A one-dimensional mixture of three Bose gases with contact repulsion

Spinless particles fill an infinite line, with ħ = 1, total density 1 and pair potentials λc δ(x − x′). We bound the ground-state energy per particle, E, at λ = 0.05, 0.2, 1 and 10.

Species | Density | Mass | c with A | c with B | c with C
A (boson) | 0.4 | 1 | 8 | 1 | 4
B (boson) | 0.5 | 1 | 1 | 4 | 1
C (boson) | 0.1 | 0.5 | 4 | 1 | 8

Bounds on E and e(γ) are rounded outwards (lower ones down, upper ones up). Gaps come from the printed numbers.

A Lieb–Liniger gas of density n, inverse mass μ and coupling g has the energy density μn³e(γ)/2, with γ = g/(μn). Here e rises from γ at weak coupling to π²/3, and is enclosed from its integral equation, at the unrounded γ. The lowest state of any symmetry is bosonic, so this is a lower bound for any set of species that share μ and g. Split H into such pieces, where the μ's of those that hold a species add to at most its 1/mass, and the g's of those that hold a pair to at most its λc. The pieces' energies add to a lower bound.

λ | Piece | n | μ | g | γ | e(γ) ≥ | Energy
0.05 | ABC | 1 | 0.22 | 0.05 | 0.227 | 0.1846 | 0.020306
0.05 | AC | 0.5 | 0.39 | 0.15 | 0.769 | 0.5206 | 0.012690
0.05 | A | 0.4 | 0.39 | 0.2 | 1.28 | 0.7699 | 0.009608
0.05 | B | 0.5 | 0.78 | 0.15 | 0.385 | 0.2928 | 0.014274
0.05 | C | 0.1 | 1.39 | 0.2 | 1.44 | 0.8370 | 0.000582
So E ≥ 0.05746.
0.2 | ABC | 1 | 0.26 | 0.2 | 0.769 | 0.5206 | 0.06768
0.2 | AC | 0.5 | 0.39 | 0.6 | 3.08 | 1.372 | 0.03344
0.2 | A | 0.4 | 0.35 | 0.8 | 5.71 | 1.878 | 0.02103
0.2 | B | 0.5 | 0.74 | 0.6 | 1.62 | 0.9108 | 0.04212
0.2 | C | 0.1 | 1.35 | 0.8 | 5.93 | 1.908 | 0.00129
So E ≥ 0.1655.
1 | ABC | 1 | 0.43 | 1 | 2.33 | 1.158 | 0.2490
1 | AC | 0.5 | 0.555 | 3 | 10.8 | 2.365 | 0.0820
1 | A | 0.4 | 0.015 | 4 | 667 | 3.270 | 0.0016
1 | B | 0.5 | 0.57 | 3 | 10.5 | 2.346 | 0.0836
1 | C | 0.1 | 1.015 | 4 | 39.4 | 2.980 | 0.0015
So E ≥ 0.417.
10 | ABC | 1 | 1 | 10 | 10.0 | 2.310 | 1.155
10 | C | 0.1 | 1 | 70 | 700 | 3.271 | 0.002
So E ≥ 1.15. Unused coupling: AA 70, AC 30, BB 30.

From above, a group of species shares one Lieb–Liniger wavefunction, with μ averaged over its particles and g over its pairs. Groups that overlap are independent, and add the mean field λc n n′ for each two of their species.

λ | Group | n | μ | g | γ | e(γ) ≤ | Energy
0.05 | A | 0.4 | 1 | 0.4 | 1.00 | 0.63923 | 0.020455
0.05 | B | 0.5 | 1 | 0.2 | 0.400 | 0.30292 | 0.018933
0.05 | C | 0.1 | 2 | 0.4 | 2.00 | 1.0504 | 0.001050
Mean field adds 0.020500, so E ≤ 0.06094.
0.2 | AC | 0.5 | 1.2 | 1.344 | 2.24 | 1.131 | 0.08483
0.2 | B | 0.5 | 1 | 0.8 | 1.60 | 0.9024 | 0.05640
Mean field adds 0.05000, so E ≤ 0.1913.
1 | AC | 0.5 | 1.2 | 6.72 | 11.2 | 2.390 | 0.1793
1 | B | 0.5 | 1 | 4 | 8.00 | 2.147 | 0.1342
Mean field adds 0.2500, so E ≤ 0.564.
10 | ABC | 1 | 1.1 | 31.8 | 28.9 | 2.880 | 1.584
So E ≤ 1.59.

Method | λ = 0.05 | λ = 0.2 | λ = 1 | λ = 10
E ≥, pieces of one species (0.03 s per λ) | 0.04043 | 0.1092 | 0.224 | 0.30
E ≥, pieces of up to two species (0.06 s) | 0.05719 | 0.1632 | 0.391 | 0.87
E ≥, pieces of up to three species (0.07 s) | 0.05746 | 0.1655 | 0.417 | 1.15
E ≤, all independent | 0.06094 | 0.1913 | 0.635 | 4.41
E ≤, one group | 0.06742 | 0.2272 | 0.728 | 1.59
E ≤, all apart | 0.11488 | 0.3587 | 0.964 | 1.65
E ≤, best grouping | 0.06094 | 0.1913 | 0.564 | 1.59
best gap/upper bound | 5.7% | 13% | 26% | 28%